Choosing among the T1 and T2′ conditions

Example 1: dimethyl disulfide with its C4–H10 bond stretched to 1.85 Å, in the valence orbitals of 6-31G

Dimethyl disulfide (C₂H₆S₂, SMILES CSSC, with its heavy atoms numbered from the left), with its C4–H10 bond stretched from 1.09 to 1.85 Å. Its nuclei are fixed at these points, in Å:
C1 −0.382 0.764 1.847
S2 0.513 −0.492 0.869
S3 −0.509 −0.495 −0.881
C4 0.385 0.76 −1.862
H5 −0.264 1.741 1.388
H6 −1.43 0.49 1.907
H7 0.068 0.757 2.833
H8 −0.066 0.75 −2.848
H9 1.433 0.486 −1.921
H10 0.181 2.426 −1.084
We keep 26 electrons in 22 localized RHF/6-31G valence orbitals, freeze 24 core electrons and leave out everything beyond the span of the intrinsic atomic orbitals (built on a minimal ANO-RCC basis). Filled in Hartree–Fock: 1 = σ(C1–S2), 2 = σ(C1–H5), 3 = σ(C1–H6), 4 = σ(C1–H7), 5 = sp(S2), 6 = p(S2), 7 = σ(S2–S3), 8 = sp(S3), 9 = p(S3), 10 = σ(S3–C4), 11 = σ(C4–H8), 12 = σ(C4–H9), 13 = σ(C4–H10). Empty: 14 = σ*(C1–S2), 15 = σ*(C1–H5), 16 = σ*(C1–H6), 17 = σ*(C1–H7), 18 = σ*(S2–S3), 19 = σ*(S3–C4), 20 = σ*(C4–H8), 21 = σ*(C4–H9), 22 = σ*(C4–H10).

H is the Hamiltonian in these orbitals, defined by its integrals rounded to doubles, and E₀ is its lowest singlet energy, in this finite basis and not the continuum. Energies are in millihartree, measured from the Hartree–Fock energy, rounded to −874.00384 hartree. Hartree–Fock means the solution that our iterations reach, which need not be the lowest. Bounds are proved, rounding errors included, and other numbers are only computed. The bounds are rounded outwards, and the windows between them come from the printed numbers. A solve can stop short of its optimum, usually by under 0.1 millihartree, so two solves of the same program can differ slightly.

A lower bound L comes from a semidefinite program that writes H − L as a sum of squares, plus terms that vanish at this electron number and spin. The P, Q and G conditions supply the squares O†O in which O is a sum of terms a_p a_q (P), of terms a†_p a†_q (Q), or of terms a†_p a_q and a constant (G). The T2′ condition supplies (C + u)†(C + u) + (C + v)(C + v)†, whose three-body parts cancel. Here C is a sum of cubic terms a†_p a_q a_r, and u and v are sums of single annihilators. The T1 condition supplies C†C + CC† with C a sum of terms a_p a_q a_r. For a singlet, T1 and T2′ each split by the spin of C, into a doublet and a quartet part. The quartet part of T2′ has no u or v, so it is plain T2. The dual program minimizes the energy over one- and two-electron density matrices that give the vanishing terms a zero mean and no allowed square a negative one. No real state need have these relaxed density matrices. A square's mean is a quadratic form in its coefficients, so each condition says that this form's matrix has no negative eigenvalue. To write it, we normal-order the terms with respect to Hartree–Fock, and count distinct products of spin-orbital operators as orthonormal.

An upper bound comes from a trial state, for which we try two or more choices of orbitals and starting point, suggested by a rough solve with the whole T2′ doublet, and keep the most promising. Apart from the bound, we compute the state's second-order perturbation correction, from a random sample of its terms if there are too many to sum.

A selected-CI trial state of about 500,000 determinants in localized orbitals gives E₀ ≤ −223.8, and second-order perturbation theory would lower its energy by 0.65. P, Q and G give E₀ ≥ −285.6, so the window between the bounds is 61.8 wide.

P, Q, G and the whole T2′ doublet give E₀ ≥ −226.2, a window of 2.4. All of T1 and the T2 quartet add less than 0.1 to that.

In full, the cubic conditions have 3542 rows (T1 doublet), 1540 rows (T1 quartet), 10648 rows (T2′ doublet) and 5082 rows (T2 quartet), one for each independent cubic term. We now start again without them, and add only some at a time, chosen by where their three orbital indices lie. Each round tries several additions, and keeps the one that gains most per new row. We stop after nine rounds, or sooner if we have fewer than four additions to try, or if what is left to gain is under 3% of the rise from our first bound to the whole T2′ doublet's. The sets of orbitals are these.
set | what it holds | orbitals
occupied | the filled orbitals | 1–13
empty | the empty orbitals | 14–22
C1 | the orbitals that involve C1 | 1–4, 14–17
correlated | the orbitals whose occupation changes most in the trial state | 1, 7, 10, 13, 14, 18, 19, 22

Before trying a change, we find the lowest and the fifth-lowest eigenvalue of the enlarged matrix at the present relaxed density matrices, in thousandths. A negative eigenvalue is a violation, and any above −0.05 is shown as 0.

For each cubic condition we consider all its rows, those with a repeated index, and those with at least one, two or three indices in each set. A round's candidates are the ones that would add at least 20 rows and at least 25% to our cubic rows, with only one of each size for each condition. If there are more than nine, we make a quick estimate of the lowest eigenvalue with each, and try the six with the lowest ratio of that to √(new rows), and three others at random.

Round 1. We try 9 of the 43 candidates.
addition | new rows | lowest eigenvalue | fifth
(a) T1 doublet, all three indices in the occupied set | 728 | 0 | 0
(b) T1 doublet, at least one index in the empty set | 2814 | −12.9 | −10.8
(c) T1 doublet, at least one index in the correlated set | 2632 | −13.1 | −10.8
(d) T2′ doublet, at least one index in the occupied set | 9919 | −38.2 | −30.7
(e) T2′ doublet, at least two indices in the empty set | 3888 | −29.4 | −20.7
(f) T2′ doublet, at least one index in the empty set | 8451 | −37.5 | −32.7
(g) T2′ doublet, at least one index in the correlated set | 7904 | −36.6 | −30.7
(h) T2′ doublet, a repeated index | 1408 | −15.4 | −12.1
(i) T2′ doublet, in full | 10648 | −39.2 | −35.2
Gains (here and below, from the unrounded bounds), largest first: (i) 59.4, (d) 58.4, (f) 58.2, (e) 41.4, (g) 39.8, (b) 25.2, (c) 16.3, (h) 14.7, (a) 0.00.
We add (e), which gives E₀ ≥ −244.3, a window of 20.5.

Round 2, with 3888 rows of T2′ doublet. We try 9 of the 25 candidates.
addition | new rows | lowest eigenvalue | fifth
(a) T1 doublet, at least two indices in the correlated set | 1064 | −6.2 | −1.0
(b) T1 doublet, at least one index in the correlated set | 2632 | −6.9 | −3.3
(c) T1 quartet, at least two indices in the occupied set | 988 | −1.1 | −0.8
(d) T2′ doublet, in full | 6760 | −11.1 | −8.3
(e) T2′ doublet, at least one index in the empty set | 4563 | −8.4 | −5.7
(f) T2′ doublet, at least two indices in the correlated set | 1792 | −7.8 | −4.9
(g) T2′ doublet, at least one index in the correlated set | 4816 | −10.6 | −7.4
(h) T2 quartet, at least two indices in the empty set | 1845 | −0.8 | −0.5
(i) T2 quartet, in full | 5082 | −5.6 | −2.3
Gains, largest first: (d) 18.0, (e) 16.8, (g) 13.4, (f) 7.3, (i) 3.6, (b) 2.2, (a) 0.71, (h) 0.57, (c) 0.23.
We add (f), which gives E₀ ≥ −237.0, a window of 13.2.

Round 3, with 5680 rows of T2′ doublet. We try 9 of the 20 candidates.
addition | new rows | lowest eigenvalue | fifth
(a) T1 doublet, at least one index in the occupied set | 3302 | −3.5 | −1.1
(b) T1 doublet, at least one index in the correlated set | 2632 | −3.5 | −0.6
(c) T1 doublet, in full | 3542 | −3.5 | −1.2
(d) T2′ doublet, all three indices in the occupied set | 1701 | −1.7 | −1.3
(e) T2′ doublet, in full | 4968 | −4.0 | −3.6
(f) T2′ doublet, at least one index in the empty set | 3267 | −3.0 | −2.5
(g) T2′ doublet, at least two indices in the C1 set | 1440 | −3.1 | −2.6
(h) T2′ doublet, at least one index in the C1 set | 3672 | −3.6 | −2.9
(i) T2 quartet, at least one index in the occupied set | 4758 | −1.1 | −0.9
Gains, largest first: (e) 10.8, (f) 10.0, (h) 5.3, (g) 4.5, (d) 3.7, (c) 2.1, (a) 1.6, (i) 1.3, (b) 0.65.
We add (g), which gives E₀ ≥ −232.5, a window of 8.7.

Round 4, with 7120 rows of T2′ doublet. We try 9 of the 13 candidates.
addition | new rows | lowest eigenvalue | fifth
(a) T1 doublet, at least one index in the occupied set | 3302 | −2.7 | −1.0
(b) T1 doublet, at least one index in the empty set | 2814 | −2.0 | −0.9
(c) T1 doublet, at least one index in the correlated set | 2632 | −2.7 | −0.4
(d) T1 doublet, in full | 3542 | −2.8 | −1.1
(e) T2′ doublet, in full | 3528 | −3.5 | −2.7
(f) T2′ doublet, at least one index in the correlated set | 2232 | −2.7 | −1.8
(g) T2 quartet, at least two indices in the occupied set | 3237 | −0.1 | 0
(h) T2 quartet, at least two indices in the empty set | 1845 | −0.3 | 0
(i) T2 quartet, at least one index in the empty set | 4068 | −1.0 | −0.3
Gains, largest first: (e) 6.3, (f) 4.4, (d) 1.1, (a) 0.81, (b) 0.71, (c) 0.46, (i) 0.46, (h) 0.04, (g) 0.00.
We add (f), which gives E₀ ≥ −228.2, a window of 4.4.

Round 5, with 9352 rows of T2′ doublet.
addition | new rows | lowest eigenvalue | fifth
(a) T1 doublet, at least one index in the occupied set | 3302 | −1.0 | −0.2
(b) T1 doublet, at least one index in the empty set | 2814 | −0.7 | −0.3
(c) T1 doublet, at least one index in the correlated set | 2632 | −1.0 | 0
(d) T1 doublet, in full | 3542 | −1.0 | −0.4
(e) T2 quartet, at least two indices in the occupied set | 3237 | 0 | 0
(f) T2 quartet, at least one index in the occupied set | 4758 | −0.4 | 0
(g) T2 quartet, at least one index in the empty set | 4068 | −0.4 | 0
(h) T2 quartet, at least one index in the correlated set | 3808 | 0 | 0
(i) T2 quartet, in full | 5082 | −0.4 | 0
Gains, largest first: (d) 0.35, (a) 0.26, (b) 0.25, (c) 0.10, (i) 0.03, (f) 0.02, (g) 0.02, (e) 0.00, (h) 0.00.
We add (d), which gives E₀ ≥ −227.8, a window of 4.0.

Example 2: [O=CHO···H···SH]⁻ with H1 1.67 Å from O2 and 1.37 Å from S (singlet), in the valence orbitals of 6-31G

The definitions and methods carry over from above, with every symbol now referring to this example.

The reacting complex [O=CHO···H···SH]⁻, with H1 1.67 Å from O2 and 1.37 Å from S, in a straight line. Its nuclei are fixed at these points, in Å:
H1 −0.426 0.621 0
O2 −0.997 −0.948 0
C 0.002 −1.813 0
O4 1.162 −1.534 0
H5 −0.398 −2.838 0
S 0.042 1.909 0
H7 −1.185 2.414 0
We keep 26 electrons in 19 localized RHF/6-31G valence orbitals, freeze 16 core electrons and leave out everything beyond the span of the intrinsic atomic orbitals (built on a minimal ANO-RCC basis). Filled in Hartree–Fock: 1 = σ(H1–S), 2 = sp(O2), 3 = p(O2), 4 = σ(O2–C), 5 = πz(O2–C), 6 = σ(C–O4), 7 = πz(C–O4), 8 = σ(C–H5), 9 = sp(O4), 10 = p(O4), 11 = sp(S), 12 = pz(S), 13 = σ(S–H7). Empty: 14 = σ*(H1–S), 15 = σ*(O2–C), 16 = πz*(O2–C–O4), 17 = σ*(C–O4), 18 = σ*(C–H5), 19 = σ*(S–H7).

Energies are in millihartree, measured from the Hartree–Fock energy, rounded to −586.74114 hartree.

A selected-CI trial state of about 1 million determinants in localized orbitals gives E₀ ≤ −178.4, and second-order perturbation theory would lower its energy by 0.02. P, Q and G give E₀ ≥ −216.0, so the window between the bounds is 37.6 wide.

P, Q, G and the whole T2′ doublet give E₀ ≥ −179.8, a window of 1.4. All of T1 and the T2 quartet add less than 0.1 to that.

In full, the cubic conditions have 2280 rows (T1 doublet), 969 rows (T1 quartet), 6859 rows (T2′ doublet) and 3249 rows (T2 quartet), one for each independent cubic term. The sets of orbitals are these.
set | what it holds | orbitals
occupied | the filled orbitals | 1–13
π | the π bonds and antibonds | 5, 7, 16
O2 | the orbitals that involve O2 | 2–5, 15, 16
correlated | the orbitals whose occupation changes most in the trial state | 5, 7, 15, 16, 19

Round 1. We try 9 of the 51 candidates.
addition | new rows | lowest eigenvalue | fifth
(a) T1 doublet, at least two indices in the π set | 152 | −4.0 | −1.8
(b) T1 doublet, all three indices in the correlated set | 40 | −2.1 | 0
(c) T1 doublet, a repeated index | 342 | −3.9 | −1.2
(d) T2′ doublet, at least two indices in the π set | 459 | −6.9 | −4.3
(e) T2′ doublet, at least one index in the π set | 2763 | −16.2 | −10.2
(f) T2′ doublet, all three indices in the O2 set | 216 | −1.5 | −0.2
(g) T2′ doublet, a repeated index | 1045 | −10.2 | −6.8
(h) T2 quartet, at least one index in the occupied set | 3159 | −7.4 | −6.2
(i) T2 quartet, all three indices in the correlated set | 50 | −3.8 | 0
Gains (here and below, from the unrounded bounds), largest first: (e) 18.1, (h) 16.6, (g) 10.8, (d) 2.5, (c) 0.64, (a) 0.48, (f) 0.23, (i) 0.07, (b) 0.03.
We add (g), which gives E₀ ≥ −205.1, a window of 26.7.

Round 2, with 1045 rows of T2′ doublet. We try 9 of the 37 candidates.
addition | new rows | lowest eigenvalue | fifth
(a) T1 doublet, at least one index in the π set | 920 | −6.2 | −3.5
(b) T1 doublet, in full | 2280 | −6.2 | −4.1
(c) T2′ doublet, at least two indices in the π set | 294 | −7.6 | −4.5
(d) T2′ doublet, at least one index in the π set | 2454 | −11.5 | −7.6
(e) T2′ doublet, at least two indices in the O2 set | 1290 | −6.8 | −4.8
(f) T2′ doublet, at least one index in the O2 set | 4098 | −12.0 | −9.5
(g) T2′ doublet, at least two indices in the correlated set | 900 | −7.6 | −4.5
(h) T2′ doublet, at least one index in the correlated set | 3630 | −11.5 | −8.9
(i) T2 quartet, at least one index in the occupied set | 3159 | −5.2 | −3.6
Gains, largest first: (f) 21.5, (h) 19.8, (d) 14.3, (e) 10.8, (g) 10.2, (c) 9.9, (i) 8.3, (b) 6.3, (a) 3.0.
We add (c), which gives E₀ ≥ −195.2, a window of 16.8.

Round 3, with 1339 rows of T2′ doublet. We try 9 of the 35 candidates.
addition | new rows | lowest eigenvalue | fifth
(a) T1 quartet, at least two indices in the occupied set | 754 | −0.7 | 0
(b) T1 quartet, at least one index in the correlated set | 605 | −1.3 | −0.2
(c) T2′ doublet, at least two indices in the occupied set | 4290 | −6.3 | −4.5
(d) T2′ doublet, at least one index in the occupied set | 5400 | −6.8 | −5.9
(e) T2′ doublet, at least one index in the π set | 2160 | −5.4 | −2.8
(f) T2′ doublet, at least one index in the O2 set | 3804 | −5.5 | −4.6
(g) T2′ doublet, at least one index in the correlated set | 3336 | −5.5 | −3.7
(h) T2′ doublet, in full | 5520 | −7.0 | −6.0
(i) T2 quartet, at least two indices in the occupied set | 2496 | −2.0 | −1.2
Gains, largest first: (h) 15.4, (d) 15.3, (c) 12.3, (f) 11.6, (g) 9.9, (e) 4.4, (i) 2.2, (b) 0.29, (a) 0.03.
We add (f), which gives E₀ ≥ −183.6, a window of 5.2.

Round 4, with 5143 rows of T2′ doublet. We try 9 of the 14 candidates.
addition | new rows | lowest eigenvalue | fifth
(a) T1 doublet, at least one index in the occupied set | 2210 | −1.0 | −0.4
(b) T1 doublet, in full | 2280 | −1.0 | −0.4
(c) T2′ doublet, at least two indices in the occupied set | 1368 | −1.7 | −0.9
(d) T2′ doublet, at least one index in the occupied set | 1692 | −2.2 | −1.6
(e) T2′ doublet, in full | 1716 | −2.2 | −1.6
(f) T2 quartet, at least two indices in the occupied set | 2496 | −0.8 | −0.2
(g) T2 quartet, at least one index in the occupied set | 3159 | −0.9 | −0.2
(h) T2 quartet, at least one index in the π set | 1329 | −0.1 | 0
(i) T2 quartet, at least one index in the O2 set | 2235 | −0.1 | 0
Gains, largest first: (d) 3.8, (e) 3.8, (c) 3.0, (g) 0.48, (b) 0.44, (a) 0.39, (f) 0.37, (h) 0.00, (i) 0.00.
We add (d), which gives E₀ ≥ −179.9, a window of 1.5.

Example 3: [H₃C···H···SH]⁻ with H1 1.48 Å from C and 1.44 Å from S (singlet), in 6-31G

The definitions and methods carry over from above, with every symbol now referring to this example.

The reacting complex [H₃C···H···SH]⁻, with H1 1.48 Å from C and 1.44 Å from S, in a straight line. Its nuclei are fixed at these points, in Å:
H1 0.041 0.376 0
C 0.008 1.856 0
H3 1.02 2.239 0
H4 −0.51 2.205 0.884
H5 −0.51 2.205 −0.884
S 0.073 −1.063 0
H7 −1.251 −1.148 0
We keep 16 electrons in 26 localized RHF/6-31G orbitals, and freeze 12 core electrons. Filled in Hartree–Fock: 1 = σ(H1–C), 2 = σ(H1–S), 3 = σ(C–H3), 4 = σ(C–H4), 5 = σ(C–H5), 6 = sp(S), 7 = pz(S), 8 = σ(S–H7). Empty: 9 = σ*(C–H1–S), 10 = σ*(C–H3), 11 = σ*(C–H4), 12 = σ*(C–H5), 13 = σ*(S–H7). Outer (empty, and beyond the valence shells): 14 = s on H1; 15–18 = s, px, py, pz on C; 19 = s on H3; 20 = s on H4; 21 = s on H5; 22–25 = s, px, py, pz on S; 26 = s on H7.

Energies are in millihartree, measured from the Hartree–Fock energy, rounded to −438.15530 hartree.

A selected-CI trial state of about 1 million determinants in localized orbitals gives E₀ ≤ −189.9, and second-order perturbation theory would lower its energy by 0.94. P, Q and G give E₀ ≥ −247.4, so the window between the bounds is 57.5 wide.

P, Q, G and the whole T2′ doublet give E₀ ≥ −192.1, a window of 2.2. All of T1 and the T2 quartet add less than 0.1 to that.

In full, the cubic conditions have 5850 rows (T1 doublet), 2600 rows (T1 quartet), 17576 rows (T2′ doublet) and 8450 rows (T2 quartet), one for each independent cubic term. The sets of orbitals are these.
set | what it holds | orbitals
occupied | the filled orbitals | 1–8
valence | the valence orbitals | 1–13
empty | the empty orbitals | 9–26
correlated | the orbitals whose occupation changes most in the trial state | 1, 3–5, 8, 9, 13

Round 1. We try 9 of the 55 candidates.
addition | new rows | lowest eigenvalue | fifth
(a) T1 quartet, all three indices in the valence set | 286 | −4.3 | −1.4
(b) T1 quartet, at least two indices in the correlated set | 434 | −4.2 | −1.8
(c) T2′ doublet, at least two indices in the occupied set | 3968 | −25.9 | −11.6
(d) T2′ doublet, all three indices in the valence set | 2197 | −19.2 | −13.5
(e) T2′ doublet, at least two indices in the valence set | 8788 | −29.6 | −18.6
(f) T2′ doublet, all three indices in the correlated set | 343 | −1.5 | −0.6
(g) T2′ doublet, at least one index in the correlated set | 10717 | −27.6 | −21.4
(h) T2′ doublet, a repeated index | 1976 | −13.4 | −6.7
(i) T2 quartet, at least one index in the empty set | 8226 | −9.9 | −7.9
Gains (here and below, from the unrounded bounds), largest first: (g) 46.6, (e) 46.1, (c) 31.6, (i) 22.2, (d) 13.3, (h) 11.5, (b) 1.1, (a) 0.81, (f) 0.03.
We add (c), which gives E₀ ≥ −215.8, a window of 25.9.

Round 2, with 3968 rows of T2′ doublet. We try 9 of the 36 candidates.
addition | new rows | lowest eigenvalue | fifth
(a) T1 doublet, at least one index in the occupied set | 3912 | −2.5 | −1.8
(b) T2′ doublet, at least one index in the occupied set | 7776 | −7.1 | −5.2
(c) T2′ doublet, at least two indices in the valence set | 4820 | −5.9 | −4.8
(d) T2′ doublet, at least one index in the valence set | 11411 | −8.3 | −6.3
(e) T2′ doublet, in full | 13608 | −8.4 | −6.4
(f) T2′ doublet, at least two indices in the correlated set | 1256 | −2.9 | −1.6
(g) T2′ doublet, at least one index in the correlated set | 7208 | −7.1 | −5.5
(h) T2′ doublet, a repeated index | 1368 | −3.5 | −2.1
(i) T2 quartet, at least two indices in the empty set | 6570 | −1.3 | −0.8
Gains, largest first: (e) 23.6, (d) 23.4, (b) 22.2, (g) 20.4, (c) 14.4, (h) 8.7, (f) 4.0, (a) 1.9, (i) 0.93.
We add (h), which gives E₀ ≥ −207.1, a window of 17.2.

Round 3, with 5336 rows of T2′ doublet. We try 9 of the 30 candidates.
addition | new rows | lowest eigenvalue | fifth
(a) T1 quartet, at least one index in the occupied set | 1784 | −1.0 | −0.4
(b) T1 quartet, at least two indices in the empty set | 2040 | −0.6 | 0
(c) T1 quartet, at least one index in the empty set | 2544 | −1.1 | −0.5
(d) T2′ doublet, at least one index in the occupied set | 7344 | −4.6 | −3.3
(e) T2′ doublet, at least two indices in the valence set | 4440 | −4.4 | −2.7
(f) T2′ doublet, at least one index in the valence set | 10524 | −5.4 | −3.8
(g) T2′ doublet, all three indices in the empty set | 4896 | −1.3 | −1.0
(h) T2′ doublet, in full | 12240 | −5.5 | −3.9
(i) T2′ doublet, at least one index in the correlated set | 6720 | −5.0 | −3.0
Gains, largest first: (f) 14.9, (h) 14.9, (d) 14.2, (i) 13.0, (e) 11.3, (g) 3.9, (c) 0.25, (a) 0.22, (b) 0.02.
We add (e), which gives E₀ ≥ −195.8, a window of 5.9.

Round 4, with 9776 rows of T2′ doublet. We try 9 of the 22 candidates.
addition | new rows | lowest eigenvalue | fifth
(a) T1 doublet, at least two indices in the valence set | 2925 | 0 | 0
(b) T1 doublet, in full | 5850 | −0.5 | −0.2
(c) T1 quartet, at least one index in the empty set | 2544 | −0.3 | 0
(d) T2′ doublet, at least one index in the occupied set | 3744 | −1.5 | −0.7
(e) T2′ doublet, at least one index in the valence set | 6084 | −1.6 | −0.8
(f) T2′ doublet, all three indices in the empty set | 4056 | −0.6 | −0.3
(g) T2′ doublet, in full | 7800 | −1.7 | −0.8
(h) T2′ doublet, at least one index in the correlated set | 3276 | −0.7 | −0.5
(i) T2 quartet, at least one index in the empty set | 8226 | −0.2 | 0
Gains, largest first: (e) 3.6, (g) 3.6, (d) 3.3, (h) 2.1, (f) 0.91, (b) 0.15, (a) 0.00, (c) 0.00, (i) 0.00.
We add (d), which gives E₀ ≥ −192.5, a window of 2.6.